Rotational levels of ⁹Be³²S up to J = 80

For the ¹Σ⁺ state of ⁹Be³²S, let ρ = r/(1.769 Å) > 0 be the scaled bond length and z = 1 − 1/ρ. At rotational quantum number J, in cm⁻¹,

H_J = 0.7662(−d²/dρ² + J(J + 1)/ρ²) + V, V = 301200z² − 233000z³ − 426000z⁴ + 43000z⁵ + 5500000z⁶.

The constant B = 0.7662 belongs to the reduced mass 7.0305 u. V was fitted to CCSD(T)/def2-TZVPP energies from 1.51 to 2.14 Å (rms error 5 cm⁻¹ about its unrounded minimum) and made to keep a single well outside that range; the rounded numbers define H_J.

Bound the lowest eigenvalue E(J) for J ≤ 80, and the rotational constant B₀ = 0.7662⟨1/ρ²⟩ of the J = 0 state. All claims are about this model, not about experiment.

Bounds, including the coefficients of linear ones, the range of B₀'s percentage change and any figure marked "at least", are rounded outwards (lower ones down, upper ones up). Gaps and percentages come from the printed numbers.

By Sturm's theorem V ≥ 237790(z − 0.00031)² − 0.11 for all z < 1. The right side is Kratzer's potential, 237790/ρ² − 475432.6/ρ + 237642.5. Its 1/ρ² term joins the centrifugal one, leaving a Coulomb problem at any J. With g = 237790/0.7662 = 310349.778 and n = ½ + √(g + (J + ½)²),

E(J) ≥ 237790·0.99969²·(1 − g/n²) − 0.11.

At J = 0, n = 557.590682 and E ≥ 426.0; at J = 80, n = 563.376566 and E ≥ 5273.4. The curve 237000z², also under V and with its own g = 309318.716, gives a lower bound β on the next level when n is raised by 1.

Trial functions ρ^p exp(−bρ) have rational moments. For J = 0 take p = 625.6 and b = 624, so that (1251.2 − k)⟨zᵏ⁺¹⟩ = (3.2 − 2k)⟨zᵏ⟩ + k⟨zᵏ⁻¹⟩ and ⟨z⟩ = 0.00256, ⟨z²⟩ = 0.000802327, ⟨z³⟩ = 3.58×10⁻⁶, ⟨z⁴⟩ = 1.92×10⁻⁶, ⟨z⁵⟩ = 4.09×10⁻⁹ and ⟨z⁶⟩ = 7.68×10⁻⁹. The kinetic energy is 0.7662·624²/1250.2 = 238.634 and ⟨V⟩ = 241.661 − 0.834 − 0.818 + 0.0002 + 0.042. The sum ε, rounded up below, is an upper bound, and with the variance σ² Temple's lower bound is ε − σ²/(β − ε).

J | Kratzer's bound | p | b | ε | σ² | β | Temple's bound
0 | 426.0 | 625.6 | 624 | 478.69 | 164 | 1273.4 | 478.47
20 | 746.3 | 625.25 | 623 | 798.78 | 165 | 1592.2 | 798.56
40 | 1671.9 | 624.2 | 620 | 1724.66 | 169 | 2513.3 | 1724.44
60 | 3188.5 | 621.4 | 614 | 3244.91 | 177 | 4022.6 | 3244.67
80 | 5273.4 | 617.8 | 606 | 5340.69 | 188 | 6097.5 | 5340.43

At J = 80 the gap between the bounds, relative to the rotational energy 4862, is 1.4% with Kratzer's curve (200 ms) and 0.0053% with Temple's (60 ms, given β). Mixing in the powers ρ^(p−2) to ρ^(p+2) gives [5340.612277, 5340.612357], or 1.6×10⁻⁶% (4 ms, given β, p and b), and with ρ^(p−4) to ρ^(p+4) the gap is 2.1×10⁻⁸% (8 ms). Those nine functions give 478.626390 ≤ E(0) ≤ 478.626391, 798.717293 ≤ E(20) ≤ 798.717294, 1724.595125 ≤ E(40) ≤ 1724.595126, 3244.839797 ≤ E(60) ≤ 3244.839798 and 5340.612345 ≤ E(80) ≤ 5340.612346.

H_J is linear in λ = J(J + 1), so E is a minimum of linear functions and concave in λ. It lies above the chord from λ = 0 to 6480, and below the line given by the J = 0 trial function, whose ⟨1/ρ²⟩ is 1248²/(1251.2·1250.2). For all 81 values of J at once,

478.626 + 0.750306λ ≤ E(J) ≤ 478.69 + 0.762896λ.

At J = 40 (λ = 1640) this reads 1709.12784 ≤ E ≤ 1729.83944. The chord loses 15 there, against 53 for Kratzer's curve.

B₀ is the slope at λ = 0, so it lies between the slopes of the chords on either side. The operator is just as well defined for the unphysical λ = ±¼. Thirteen functions give E ≥ 478.43565446 at λ = −¼, E ≤ 478.62639027 at 0 and E ≥ 478.81712582 at ¼, so 0.7629422 ≤ B₀ ≤ 0.7629433. Zero-point motion thus changes the rotational constant of ⁹Be³²S by −0.4252% to −0.4250%. Dunham's first-order estimate, with ω = 2√(0.7662·301200) and a₁ = −233000/301200 − 2, is B + 3B²(1 + a₁)/ω = 0.76294893, too high by at least 5.6×10⁻⁶.

Concavity also makes the rigid rotor E(0) + B₀λ an upper bound. Its certified excess, beside the usual centrifugal estimate (0.7662²/301200)λ², is:

J | excess | estimate
20 | [0.34482, 0.34529] | 0.34382
40 | [5.2564, 5.2583] | 5.2422
60 | [26.1550, 26.1591] | 26.1091
80 | [81.8795, 81.8867] | 81.8426

At J = 80 the estimate is too low by at least 0.036.

Gaps and ratios use the printed bounds unless stated. Intermediate decimals and uncertified values are each rounded from full precision.